⁴³Sc in the f7/2–p3/2–p1/2–f5/2 shell model with a Gaussian force

⁴³Sc is modelled as one proton and two neutrons outside an inert ⁴⁰Ca core, in the finite basis of the orbits 0f7/2, 1p3/2, 1p1/2 and 0f5/2 at ε = 0, 2.1, 4 and 6.5 MeV. They interact only through the force v exp(−r₁₂²/b²), for oscillator orbitals of length b, with v = −30, −30, 6 and 6 MeV in triplet-even, singlet-even, triplet-odd and singlet-odd states. Bound the ground-state energy E, the lowest of 472 levels.

Bounds are rounded outwards (lower ones down, upper ones up). Gaps come from the printed numbers, and each set of other percentages is rounded to sum to 100%, counting any unlisted rest.

Some diagonal elements of the interaction V, in MeV:
f7/2–f7/2, J = 0…7: −1.79, −0.94, −0.65, −0.77, −0.28, −0.79, −0.14, −1.94
f7/2–p3/2, J = 2…5: −0.67, −0.93, −0.42, −1.92 (T = 0) and −1.10, −0.08, −0.35, 0.22 (T = 1)
p3/2–p3/2, J = 0…3: −1.77, −1.03, −0.44, −1.75
Between J = 0 pairs in f7/2, p3/2, p1/2, f5/2, V ≈ [−1.79, −0.64, −0.49, −1.93; −0.64, −1.77, −1.41, −0.59; −0.49, −1.41, −0.78, −0.37; −1.93, −0.59, −0.37, −1.23].

Average over all determinants of protons (f7/2)¹, neutrons (f7/2)². Pair counts times means of the unrounded V, isospin 0 then 1, are (9/8)·(−1.278) + 1.875·(−0.335) for f7/2–f7/2. With Σε = 0, this centroid gives E ≤ −2.06.

H is the sum over 3 pairs of V + (ε₁ + ε₂)/2, whose lowest eigenvalues, with their (J, T), are at least −2.650 (0, 1), −2.120 (1, 0), −1.941 (7, 0) and −1.655 (3, 0). So E ≥ 3·(−2.650) ≥ −7.95.

Minimizing ⟨H⟩ over two-body density matrices that obey necessary conditions gives a lower bound. Coupled to good angular momentum, the matrix has 195 entries, with ⟨T²⟩ ≥ 3/4. D, Q and G require ⟨O†O⟩ ≥ 0 for O = aa, a†a† and a†a, and T1 and T2 require ⟨O†O + OO†⟩ ≥ 0 for a†a†a† and a†a†a, in blocks labelled by the rank and isospin of O. Where a row's optimum clearly violates a block not yet imposed, one is named.
conditions | blocks, largest size | E ≥ | gap | violated eigenvalue | time
D | 14, 8 | −7.95 | 80% | G(1, 0): −0.15 | 60 ms
DQ | 28, 8 | −7.95 | 80% | G(1, 0): −0.15 | 0.1 s
DG | 30, 13 | −6.46 | 35% | T2(7/2, 1/2): −0.067 | 0.3 s
DQG | 44, 13 | −6.46 | 35% | T2(7/2, 1/2): −0.067 | 0.3 s
+T1 | 63, 61 | −6.46 | 35% | T2(7/2, 1/2): −0.067 | 3 s
+T2 | 84, 183 | −6.20 | 27% | – | 36 s
From above, Hartree–Fock (0.2 s) gives −3.89 and diagonalization (472 states, 20 ms) gives −5.33. So −6.20 ≤ E ≤ −5.33 MeV, with the lower bound from the +T2 row, whose own certificate isn't printed. Gaps to that upper bound are shares of 3.27 MeV, the trial state's gain below the centroid.

In the trial state, the DQG certificate's squares make up its gap of 1.13 MeV (D 53%, G 47%). Of its 16 G blocks, these matter most. Listed, from unrounded values, are the lowest eigenvalue at the DQ optimum, the MeV lost if the block is dropped, its squares' value in the trial state, and the main transitions in its leading square.
block | eigenvalue | loss | value | transitions
(5, 0) | −0.15 | 0.016 | 0.18 | 59% f5/2→f7/2, 21% f5/2→f5/2, 10% f7/2→f7/2
(2, 0) | −0.07 | 0.0081 | 0.11 | 28% f5/2→p1/2, 17% p1/2→f5/2, 16% f5/2→p3/2
(1, 0) | −0.15 | 0.0074 | 0.10 | 49% f5/2→f5/2, 42% f5/2→f7/2, 5% p3/2→p3/2

The orbits' occupations (uncertified), and the number of pairs in the fullest J = 0 isotriplet, with I the total spin:
optimum | f7/2 | p3/2 | p1/2 | f5/2 | pairs | ⟨I²⟩
DQ | 2.42 | 0.31 | 0.08 | 0.19 | 3.00 | −40.9
DQG | 2.68 | 0.19 | 0.04 | 0.09 | 1.50 | 24.8
+T1 | 2.68 | 0.19 | 0.04 | 0.09 | 1.50 | 24.8
+T2 | 2.62 | 0.22 | 0.05 | 0.10 | 1.31 | 13.5
Hartree–Fock | 2.62 | 0.27 | 0.05 | 0.07 | 0.27 | 34.6
diagonalization | 2.67 | 0.19 | 0.04 | 0.10 | 0.87 | 15.8

The lowest level of each of these spins, with the same H, has these two lower bounds and upper bound:
I | DQG | +T2 | E ≤
1/2 | −6.22 | −6.08 | −3.66
3/2 | −6.31 | −6.14 | −4.42
5/2 | −6.39 | −6.19 | −3.33
7/2 | −6.44 | −6.20 | −5.33
9/2 | −6.46 | −6.06 | −3.54
11/2 | −6.28 | −5.79 | −3.99
13/2 | −5.85 | −5.42 | −2.84
These figures can't order I = 1/2, 3/2, 5/2, 9/2, 11/2 or 13/2 against I = 7/2.